Casimir inequalities for a spin-½ Heisenberg strip with three sites, one triangle and two squares per cell

Each cell n ∈ ℤ has spins aₙ, bₙ and cₙ of length ½ (ħ = 1), and

H = Σₙ [−2 (aₙ·bₙ + aₙ·cₙ + aₙ·aₙ₊₁ + bₙ·cₙ + cₙ·aₙ₊₂) + 3 bₙ·cₙ₊₁].

Bound the ground-state energy per cell, e, in exact rationals by adding angular momenta.

Bounds and percentage ranges are rounded outwards (lower ends down, upper ends up), but a fraction's decimal after ≈ is rounded to the nearest. The gap and percentages come from the printed bounds.

Averaged over n, let x = ⟨aₙ·bₙ⟩, y = ⟨aₙ·cₙ⟩, z = ⟨aₙ·aₙ₊₁⟩, u = ⟨bₙ·cₙ⟩, v = ⟨bₙ·cₙ₊₁⟩ and w = ⟨cₙ·aₙ₊₂⟩, so that e = −2x − 2y − 2z − 2u + 3v − 2w. A block here is two groups of spins, with one coupling inside each and one between them. The pairs in a group of total length A add up to [A(A + 1) − Σs(s + 1)]/2, and groups of lengths A ≥ B have a scalar product in [−B(A + 1), AB]. A block's lowest level is a linear inequality on the means, and a linear program combines these.

Single bonds give x ≤ 1/4, y ≤ 1/4, z ≤ 1/4, u ≤ 1/4, v ≥ −3/4 and w ≤ 1/4, so e ≥ −1/2 − 1/2 − 1/2 − 1/2 − 9/4 − 1/2 = −19/4 = −4.75. Such blocks of three, four, five or six gain nothing in x, y, z, u, v and w alone.

Bring in the uncoupled p = ⟨aₙ·cₙ₊₁⟩, which must cancel in the end:
- With b₁ + c₂ of length 0 or 1, −2 a₁·(b₁ + c₂) + b₁·c₂ is at least 0 − 3/4 = −3/4 or −1 + 1/4 = −3/4, so −2x + v − 2p ≥ −3/4.
- With a₁ + c₂ of length 0 or 1, −2 a₂·(a₁ + c₂) + a₁·c₂ is at least 0 − 3/4 = −3/4 or −1 + 1/4 = −3/4, so −2y − 2z + p ≥ −3/4.
Then e = −x + (1/2)(−2x + v − 2p) + (−2y − 2z + p) − 2u + (5/2)v − 2w ≥ −1/4 − 3/8 − 3/4 − 1/2 − 15/8 − 1/2 = −17/4 = −4.25. An optimal point is x = 1/4, y = 1/4, z = 0, u = 1/4, v = −3/4, w = 1/4, p = −1/4.

Bring in the uncoupled q = ⟨cₙ·aₙ₊₁⟩, r = ⟨bₙ·aₙ₊₂⟩ and t = ⟨cₙ·cₙ₊₂⟩, which must cancel in the end:
- With a₁ + c₁ of length 0 or 1, −2 b₁·(a₁ + c₁) + a₁·c₁ is at least 0 − 3/4 = −3/4 or −1 + 1/4 = −3/4, so −2x + y − 2u ≥ −3/4.
- With c₁ + a₂ + c₃ of length ½ or 3/2, −3 a₃·(c₁ + a₂ + c₃) + c₁·a₂ + c₁·c₃ + a₂·c₃ is at least −3/4 − 3/4 = −3/2 or −9/4 + 3/4 = −3/2, so −3y − 3z − 3w + p + q + t ≥ −3/2.
- With c₁ + a₃ of length 0 or 1, −2 c₃·(c₁ + a₃) + c₁·a₃ is at least 0 − 3/4 = −3/4 or −1 + 1/4 = −3/4, so −2y + w − 2t ≥ −3/4.
- With b₁ + a₃ of length 0 or 1, −2 c₁·(b₁ + a₃) + b₁·a₃ is at least 0 − 3/4 = −3/4 or −1 + 1/4 = −3/4, so −2u − 2w + r ≥ −3/4.
- With b₁ + c₂ of length 0 or 1, −2 a₃·(b₁ + c₂) + b₁·c₂ is at least 0 − 3/4 = −3/4 or −1 + 1/4 = −3/4, so v − 2q − 2r ≥ −3/4.
Then e = −(1/3)x + (4/9)(−2x + y − 2u) + (7/18)(−2x + v − 2p) + (4/9)(−3y − 3z − 3w + p + q + t) + (1/3)(−2y − 2z + p) + (2/9)(−2y + w − 2t) − (2/9)u + (4/9)(−2u − 2w + r) + (43/18)v + (2/9)(v − 2q − 2r) ≥ −1/12 − 1/3 − 7/24 − 2/3 − 1/4 − 1/6 − 1/18 − 1/3 − 43/24 − 1/6 = −149/36 ≈ −4.1389. An optimal point is x = 1/4, y = 1/4, z = 0, u = 1/4, v = −3/4, w = 7/36, p = −1/4, q = −5/36, r = 5/36, t = 2/9.

All two-group blocks of up to six among nine consecutive spins (ordered a₁, b₁, c₁, a₂, …), with 24 unknowns, give e ≥ −49/12 ≈ −4.0833 from 12 inequalities, a separate certificate that is not printed. The uncoupled p, q, r and t were picked with hindsight, by trying subsets of the means in this program's certificate.

From above, take products of blocks in which two groups at full length are coupled to their least total spin. The projection theorem gives the moments, and a bond between blocks has their product. Periods of 1, 2 and 3 cells were searched.
- Single spins, repeated every two cells: point a₁, b₁, c₁ up and a₂, b₂, c₂ down. Then x = 1/4, y = 1/4, z = −1/4, u = 1/4, v = −1/4 and w = 1/4, so e ≤ −9/4 = −2.25.
- Pairs, repeated every cell: couple b₁ with c₂ to a singlet, so that ⟨b₁·c₂⟩ = −3/4; point a₁ up. Then x = 0, y = 0, z = 1/4, u = 0, v = −3/4 and w = 0, so e ≤ −11/4 = −2.75.
- Up to four spins: nothing lower was found.

Numerically, locally translation-invariant density matrices on 11 spins certify e ≥ −3.247 (1 s for the best cluster tried), and a matrix-product state of bond dimension 32 certifies e ≤ −3.210 (1 s). The gap between the rational bounds −49/12 (from all two-group blocks) and −11/4 is 1.333, about 42% of |e| ≈ 3.210. By the numerical bounds, the rational lower bound's own error is 62 to 66% of that gap.

The matrix-product state has x = 0.089, y = 0.129, z = 0.176, u = 0.114, v = −0.646, w = 0.128, p = −0.066, q = 0.009, r = 0.013 and t = 0.062 (uncertified). Its excess over −149/36 is the sum of each inequality's slack times its multiplier:

inequality | slack | multiplier | product
x ≤ 1/4 | 0.161 | 1/3 | 0.054
−2x + y − 2u ≥ −3/4 | 0.473 | 4/9 | 0.210
−2x + v − 2p ≥ −3/4 | 0.058 | 7/18 | 0.023
−3y − 3z − 3w + p + q + t ≥ −3/2 | 0.206 | 4/9 | 0.092
−2y − 2z + p ≥ −3/4 | 0.074 | 1/3 | 0.025
−2y + w − 2t ≥ −3/4 | 0.496 | 2/9 | 0.110
u ≤ 1/4 | 0.136 | 2/9 | 0.030
−2u − 2w + r ≥ −3/4 | 0.279 | 4/9 | 0.124
v ≥ −3/4 | 0.104 | 43/18 | 0.248
v − 2q − 2r ≥ −3/4 | 0.060 | 2/9 | 0.013

These products, from the rounded means, add up to 0.929.